Replacing the long-range repulsion in a nine-dot piece of the triangular lattice by a short-range lower bound

The dots, with one orbital each, lie on a triangular grid:

 1   2   3   4
   5       6
     7   8
       9

The 12 nearest-neighbour bonds are 1–2–3–4, 7–8–9, 1–5, 2–5, 3–6, 4–6, 5–7, 6–8 and 7–9. The Hamiltonian is H = −t Σ hᵢⱼ + U Σ nᵢ↑nᵢ↓ + Σ Vᵢⱼnᵢnⱼ, where hᵢⱼ = Σσ (c†ᵢσ cⱼσ + h.c.) hops along a bond. Here t = 1 and U = 6, so energies are in units of t. The last sum has each pair of dots once. At r spacings apart, Vᵢⱼ is 1.6/r rounded to 0.01.

E₀ is the lowest energy of this finite extended Hubbard model with five electrons. How much of the repulsion can a short-range model keep, while staying below it as an operator?

Bounds are rounded outwards (lower ones down, upper ones up), and the uniform repulsion W is rounded down. Errors come from the printed numbers.

Up to one-body terms the repulsion is ½Σᵢⱼ Vᵢⱼnᵢnⱼ, with Vᵢᵢ = U. Its rows for inequivalent dots are:
dot 1: 6.00, 1.60, 0.80, 0.53, 1.60, 0.60, 0.80, 0.60, 0.53
dot 2: 1.60, 6.00, 1.60, 0.80, 1.60, 0.92, 0.92, 0.80, 0.60

Put xᵢ = nᵢ − ρᵢ, with ρ = (2/3, 0.5, 0.5, 2/3, 0.5, 0.5, 0.5, 0.5, 2/3) rounded from the symmetry-averaged density of H's numerical ground state, so that Σxᵢ = 0; all eigenvalues below are on such neutral vectors. If V − W is positive semidefinite on them, dropping ½x·(V − W)x can only lower the energy. This is Onsager's argument, and it leaves the repulsion W and a one-body potential. The simpler model's ground state, tried in the full H, also gives an upper bound. A uniform on-site W can be as large as V's least eigenvalue, 3.840, whose charge pattern is (0.00, 0.41, −0.41, 0.00, −0.41, 0.41, 0.41, −0.41, 0.00). With W = 3.84, the dropped term's mean in H's numerical ground state is spread over V's eigenvectors as follows.

eigenvalue v | ⟨x²⟩ along it | ½(v − 3.84)⟨x²⟩
3.840 | 0.4236 | 0.000
4.008 (2 modes together) | 0.8785 | 0.074
4.653 | 0.3951 | 0.161
4.677 (2 modes together) | 0.7179 | 0.300
6.945 (2 modes together) | 0.2508 | 0.389

A small semidefinite program then chooses, for each of three ranges, a W that is positive semidefinite on neutral vectors and makes that mean nearly least, and V − W ⪰ 0 is checked exactly after rounding. The table has one entry of each symmetry class where some W isn't 0.

dot or pair | V | W on-site | W up to one bond | W up to two bonds
1 | 6.00 | 4.32 | 5.13 | 5.47
2 | 6.00 | 3.83 | 4.76 | 5.20
1–2 | 1.60 | 0 | 0.63 | 1.00
2–3 | 1.60 | 0 | 0.48 | 0.80
2–5 | 1.60 | 0 | 0.51 | 0.80
1–3 | 0.80 | 0 | 0 | 0.20
2–6 | 0.92 | 0 | 0 | 0.12

Each interacting model's energy is certified by Cholesky factorization in every spin sector, in about 1.1 s. The best determinant found gives 1.559, which is 0.963 above the last row's upper bound. Errors are measured from that bound, as shares of this correlation energy.

W | largest eigenvalue of V − W | dropped term's mean in H's state | Σ⟨nᵢ↑nᵢ↓⟩ in the simpler model | E₀ ≥ | E₀ ≤ | lower bound's error
none (Hartree) | 6.95 | 6.043 | degenerate | −6.409 | – | 727%
uniform on-site | 3.11 | 0.924 | 0.29 | −0.378 | 0.651 | 101%
on-site | 2.93 | 0.727 | 0.28 | −0.170 | 0.640 | 80%
up to one bond | 0.96 | 0.187 | 0.26 | 0.404 | 0.601 | 20%
up to two bonds | 0.26 | 0.051 | 0.26 | 0.543 | 0.597 | 5.5%
all of V | 0.00 | 0.000 | 0.25 | 0.595 | 0.596 | –

Cutting V off in the fluctuations x, while keeping the one-body potential, isn't safe. Taking U alone or U and the bonds' Vᵢⱼ as W leaves least eigenvalues of −2.16 and −2.12 in V − W, and gives energies of about 2.454 and 0.717, both above E₀.